Three different atoms in a one-dimensional trap

Atoms A, B and C of masses 1, 4 and 4 move on a continuous line, each in a harmonic trap with ħ = ω = 1. Pairs repel by gδ(x − x′), with g(AB) = 1, g(AC) = 3 and g(BC) = 5. E is the second level of odd parity of the internal motion, without the centre of mass's ½.

Bounds are rounded outwards (lower ones down, upper ones up). Gaps come from the printed numbers.

In mass-scaled coordinates this is a plane oscillator, where a pair of reduced mass μ makes a δ line of strength γ = g√μ: 1√(4/5) = 0.89443 for AB, 3√(4/5) = 2.6833 for AC and 5√2 = 7.0711 for BC. Each ordering fills a wedge of angle φ, with cos²φ = (4/5) × (4/5)/1² = 16/25 (36.87°) for BAC, cos²φ = (4/5) × 2/4² = 1/10 (71.57°) for ABC and cos²φ = (4/5) × 2/4² = 1/10 (71.57°) for ACB. Free levels are 2, 2, 4, 4, 4, 4, 6, 6, …, and hard cores on all three pairs give 1 + 180°/71.57° in ACB, so 2 ≤ E ≤ 3.516.

In the free states with (1, 0) and (0, 1) quanta along and across AB, √π V = 0.89443 × [[1, 0], [0, 0]] + 2.6833 × [[16/25, 12/25], [12/25, 9/25]] + 7.0711 × [[1/10, −3/10], [−3/10, 9/10]] ≈ [[3.319, −0.833], [−0.833, 7.330]], with eigenvalues 3.153 and 7.496, so first order estimates 2 + 7.496/√π = 6.229, beyond even the hard-core value.

Weinstein weakens each line by letting it act on only n Hermite modes. With G their free resolvent, each negative eigenvalue of 1/γ + G(ε) is a level lifted above ε. Take ε = 3.11 and the mode x exp(−x²/2), which leaves 1.61 for the motion across. On one line G = Γ(−0.555)/2Γ(−0.055) = 0.0953. Between lines whose directions differ by θ, √π G = Σⱼ C(2j, j) 4⁻ʲ cos²ʲ⁻¹θ (cos²θ − 2j sin²θ)/(2j + 2 − ε):
AB and AC, θ = 36.87°: √(16/25) × [−1/1.11 − (1/25)/0.89 − (24/125)/2.89 − (608/3125)/4.89 − 0.161/6.89 + …], so the whole series gives G = −0.5009
AB and BC, θ = 71.57°: √(1/10) × [−1/1.11 − (17/20)/0.89 − (21/160)/2.89 − (53/3200)/4.89 − 0.00194/6.89 + …], so G = −0.3399
AC and BC, θ = 180° − 71.57°: −√(1/10) × [−1/1.11 − (17/20)/0.89 − (21/160)/2.89 − (53/3200)/4.89 − 0.00194/6.89 + …], so G = 0.3399.
On AB, AC and BC, 1/γ + G = [[1.1180 + 0.0953, −0.5009, −0.3399], [−0.5009, 0.3727 + 0.0953, 0.3399], [−0.3399, 0.3399, 0.1414 + 0.0953]], with eigenvalues −0.0070, 0.307 and 1.62. Of two free levels under 3.11, one can stay, so E ≥ 3.11. At 3.16, [[1.256, −0.485, −0.343], [−0.485, 0.511, 0.343], [−0.343, 0.343, 0.280]] lifts zero of two, too few.

Rayleigh–Ritz with polynomials in each wedge's polar coordinates gives upper bounds. Gaps are relative to the shift from 2, about 1.15.
n | trial functions | lower | upper | gap | time
1 | hard cores | 3.11 | 3.52 | 36% | 0.14 s
2 | 18 | 3.146 | 3.157 | 0.96% | 0.15 s
4 | 60 | 3.14832 | 3.14865 | 0.029% | 0.18 s
8 | 126 | 3.148582 | 3.148626 | 0.0038% | 0.27 s
16 | 270 | 3.1486187 | 3.1486256 | 0.00060% | 0.49 s
32 | 432 | 3.1486244 | 3.1486256 | 0.00010% | 1.4 s
So 3.1486244 ≤ E ≤ 3.1486256. Eight modes give 3.147 without AB (whose trial ⟨V⟩ is 0.001), 2.972 without AC (whose trial ⟨V⟩ is 0.186) and 2.949 without BC (whose trial ⟨V⟩ is 0.123).

The same methods enclose the other low levels of this symmetry.
level | free | bounds (lower at n = 8) | all cores hard
lowest | 2 | [2.870090, 2.870123] | 1 + 180°/71.57° ≈ 3.515 in ABC
third | 4 | [4.385620, 4.385629] | 3 + 180°/71.57° ≈ 5.515 in ABC
fourth | 4 | [4.82081, 4.82092] | 3 + 180°/71.57° ≈ 5.515 in ACB
fifth | 4 | [5.09000, 5.09017] | 1 + 180°/36.87° ≈ 5.882 in BAC
sixth | 4 | [5.385482, 5.385484] | 1 + 360°/71.57° ≈ 6.030 in ABC

Scaling all couplings:
g(AB), g(AC), g(BC) | lower at n = 16 | upper
0.1, 0.3, 0.5 | 2.3368635 | 2.3368638
0.5, 1.5, 2.5 | 2.9044422 | 2.9044458
2, 6, 10 | 3.3221447 | 3.3221538
10, 30, 50 | 3.477612 | 3.477623